How strongly is ³⁹K–¹³²Xe bound?

Let ρ = r/(5.4 Å) > 0 be the scaled separation in ³⁹K–¹³²Xe, and u = 1/ρ. At rotational quantum number J, in cm⁻¹,

H = −B d²/dρ² + BJ(J + 1)u² + V, B = 0.01922, V = −302.2u⁶ + 286.7u⁸ − 57.1u¹⁰ + 3.7u¹².

B belongs to the reduced mass 30.08 daltons. V was fitted to counterpoise-corrected CCSD(T) energies in a diffuse triple-zeta basis from 4.4 to 13.0 Å (rms error 7% of the depth), so its coefficients are not the true long-range constants. The rounded numbers define H, whose continuum starts at 0.

Bound the lowest energy E at J = 0, and find the highest J at which H has a negative eigenvalue. All claims are about this model, not about experiment.

Bounds, including the tabulated min U and any figure marked "at least" or "at most", are rounded outwards (lower ones down, upper ones up). The percentages below come from the printed numbers.

V is lowest at u = 1.0180 (r = 5.304 Å), so E ≥ −69.330. The harmonic quantum there is 10.73. For any W(u), H = B(−d/dρ + W)(d/dρ + W) + U at J = 0, with U = V − 0.01922(W² + u² dW/du), so E ≥ min U. The wall 3.7u¹² keeps U bounded below only if W has degree at most 6, with a top coefficient of at most 13.9 in size. With a constant and one power, the bounds and their slack (the distance to the best upper bound below, −64.080543) are:

W | min U | slack/zero-point energy (5.25)
59 − 60u | −68.3 | 80%
59 − 58u² | −67.1 | 58%
58.5 − 57u³ | −65.9 | 35%
40 − 37u⁴ | −66.3 | 42%
15 − 13.6u⁵ | −67.9 | 73%
6 − 4.8u⁶ | −68.8 | 90%

The best of these has U ≈ −65.776 + 128.178u³ + 3.287u⁴ − 364.646u⁶ + 286.700u⁸ − 57.100u¹⁰ + 3.700u¹², with minima −65.78 at u = 0 and −65.85 at u = 1.02. Each row below adds the power for which the search found the highest bound (the time is for its last solution alone):

added | W | min U | slack | time
u | 27.375 + 81.97u − 107.13u³ | −64.43 | 6.7% | 400 ms
u⁶ | −28.3248 + 176.057u − 147.5962u³ + 1.965u⁶ | −64.0888 | 0.16% | 300 ms
u⁴ | 57.709842 − 6.586654u + 79.90407u³ − 142.631197u⁴ + 13.705325u⁶ | −64.080571 | 0.00053% | 200 ms

From above, ρ^267 exp(−268.4ρ) has ⟨uⁿ⟩ = 536.8ⁿ(534 − n)!/534!. Its kinetic energy is 2.5977 and ⟨V⟩ = −320.7475 + 315.1208 − 65.4886 + 4.4619, so E ≤ −64.055. With the same exponential, Ritz's method gives −64.08031 with ρ^266 to ρ^269 and −64.080543 with ρ^264 to ρ^273. The dissociation energy of ³⁹K–¹³²Xe thus lies in [64.080543, 64.080571] cm⁻¹, at least 92.4% of the well's depth. The harmonic level, min V plus half the quantum or −63.965, is too high by at least 0.11.

Rotation unbinds the pair once 0.01922J(J + 1) + U/u² ≥ 0 everywhere. With W = 0, V/u² ≥ −71.060, which rules out J ≥ 61. With W = 58.502924u − 9.001041u² + 57.169563u³ − 134.902786u⁴ + 3.57036u⁵ + 12.13091u⁶,

U/u² ≈ −66.9066 + 20.5880u − 133.4195u² + 333.5284u³ − 420.0665u⁴ + 269.0179u⁵ − 66.7291u⁶ − 8.1442u⁷ + 5.5618u⁸ − 1.6649u⁹ + 0.8716u¹⁰ ≥ −67.3632,

and 0.01922·59·60 = 68.0388 rules out J ≥ 59. At J = 58, 60 powers of ρ give an energy of at most −1.40. So the last bound rotational level of ³⁹K–¹³²Xe has J = 58.

Gaps and ratios use the printed bounds unless stated. Intermediate decimals and uncertified values are each rounded from full precision, but the harmonic level uses the printed min V and quantum. The final lower bound is that of the W with 5 adjustable terms.